The Hartree–Fock weight in terephthalonitrile, from energy moments

Terephthalonitrile, C₈H₄N₂, has the SMILES N#Cc1ccc(C#N)cc1, whose order numbers its heavy atoms. It is held planar, with these (y, z) in Å and their images under y → −y and z → −z: N1 (0, 3.99), C2 (0, 2.83), C3 (0, 1.40), C4 (−1.22, 0.69). Hydrogens lie on the outer bisectors, with C–H = 1.09 Å. Ĥ is the Coulomb Hamiltonian of 10 π electrons (56 more are frozen) in 10 orbitals: π₁² π₂² π₃² π₄² π₅² of Hartree–Fock (RHF) in 6-31G, and the 5 virtual π combinations closest to the STO-3G space. Its rounded integrals define a finite-basis problem, not the continuum one. Energies are in mEh, with totals counted from E(RHF) = −413.994 Eh. The Fock levels are π₁ −588 (16% each on C3 and C6), π₂ −537 (22% each on C2 and C7), π₃ −482 (22% each on N1 and N8), π₄ −393, π₅ −371 (24% each on C3 and C6), π₆ 98 (21% each on C3 and C6), π₇ 185, π₈ 263 (18% each on C2 and C7), π₉ 364 (22% each on C2 and C7) and π₁₀ 447 (16% each on C3 and C6). Percentages are uncertified weights of orbitals on atoms and, below, of vectors in excitations i → a of the RHF determinant (only the largest are listed).

ψ is the lowest of 5048 ¹Ag states (in D₂h), with energy E₀. Bound w = |⟨Φ|ψ⟩|², for the RHF determinant Φ, from its Lanczos coefficients a_k (diagonal) and b_k, which encode its energy moments, and a sharp floor under the second level. Bounds are rounded outwards. Widths are taken from the printed bounds; other table entries, intermediate steps and diagnostics use unrounded values.

As exceptions, (V/D)², the share of the variance and the share of the slack come from the printed numbers.

The second ¹Ag level (24% π₃ → π₆), rounded down, is β = 180. A verified Cholesky factorization of Ĥ − β plus a rank-one term proves that only ψ lies below it (this step needs the whole matrix, and is not timed below). So w is Φ's whole weight below 180. These are the heaviest excitations in ψ, each with the norm V and mean energy D of its part of ĤΦ, and the first-order weight (V/D)² (all uncertified):
excitation | coupling V | energy D | (V/D)² | weight in ψ
π₄ π₅ → π₆ π₇ | 81 | 684 | 0.014 | 0.020
π₄² → π₇² | 82 | 666 | 0.015 | 0.016
π₅² → π₆² | 55 | 538 | 0.010 | 0.015
π₂ π₃ → π₈ π₉ | 88 | 1469 | 0.0036 | 0.0080
π₃ π₅ → π₆ π₈ | 52 | 869 | 0.0036 | 0.0079

Their V² make up 25% of the variance, b₁² = 328.32². With a₁ = 0, Cantelli's inequality gives w ≥ 180²/(180² + 328.32²) ≈ 0.231. Next, a₂ = 878.76, so the Ritz values are 439.38 ∓ √(439.38² + 328.32²) = −109.12 and 987.88. As E₀ is below the first, averaging (Ĥ − 987.88)² in Φ gives w ≤ (328.32² + 987.88²)/1097.00² ≈ 0.901 (Gauss). For the other side, the pivots of the Lanczos matrix minus β start from d₁ = −180, with d₂ = 878.76 − 180 + 328.32²/180 = 1297.6. Closing the chain with a* = β + b₂²/d₂ = 180 + 490.20²/1297.6 = 365.2 makes β an eigenvalue, with the levels −176.3, 180 and 1240.3 (Gauss–Radau) and the lowest eigenvector (1, −0.5371, 0.4862). No spectrum with these moments has less weight below β (Chebyshev–Markov–Stieltjes), so w ≥ 1/(1 + 0.5371² + 0.4862²) ≈ 0.655.

Repeating this for 9 steps (150 ms to find a_k and b_k), the lowest levels also enclose E₀ (Lehmann, Ritz). The last column uses the uncertified w = 0.8366:
k | a_k | b_k | d_k | a* | E₀ ≥ | E₀ ≤ | w ≥ | w ≤ | width/(1 − w)
1 | 0 | 328 | −180 | −419 | −598.9 | 0 | 0.231 | 1 | 4.7
2 | 879 | 490 | 1298 | 365 | −176.4 | −109.1 | 0.655 | 0.901 | 1.5
3 | 1505 | 733 | 1139 | 651 | −140.0 | −125.7 | 0.788 | 0.863 | 0.46
4 | 1747 | 952 | 1096 | 1007 | −134.3 | −129.8 | 0.818 | 0.848 | 0.18
5 | 2211 | 1008 | 1204 | 1024 | −132.6 | −131.1 | 0.829 | 0.841 | 0.073
6 | 2487 | 1142 | 1464 | 1071 | −132.04 | −131.59 | 0.8338 | 0.8380 | 0.026
7 | 2731 | 1146 | 1659 | 971 | −131.84 | −131.70 | 0.8357 | 0.8371 | 0.0086
8 | 2478 | 1064 | 1507 | 931 | −131.774 | −131.736 | 0.83638 | 0.83681 | 0.0026
9 | 2334 | 1208 | 1404 | 1220 | −131.760 | −131.746 | 0.83655 | 0.83672 | 0.0010

At k = 3, 65% of the slack is in the lower bound, whose spectrum puts 0.12 at 180. The true second level has 0.0014, and the heaviest excited levels have 0.0083 at 343 (10% π₄ π₅ → π₆ π₇), 0.030 at 347 (24% π₅² → π₆²) and 0.014 at 690 (10% π₂ π₄ → π₆ π₇), uncertified. Lowering β to 24 or −69 would leave w ≥ 0.649 or 0.268. Knowing E₀ = −131.75 would give Eckart's w ≥ 180/311.75 ≈ 0.577, and Gordon's w ≤ 1/(1 + (131.75/328.32)²) ≈ 0.862, and then [0.802, 0.844] at k = 2, [0.8290, 0.8384] at k = 3 and [0.8341, 0.8371] at k = 4.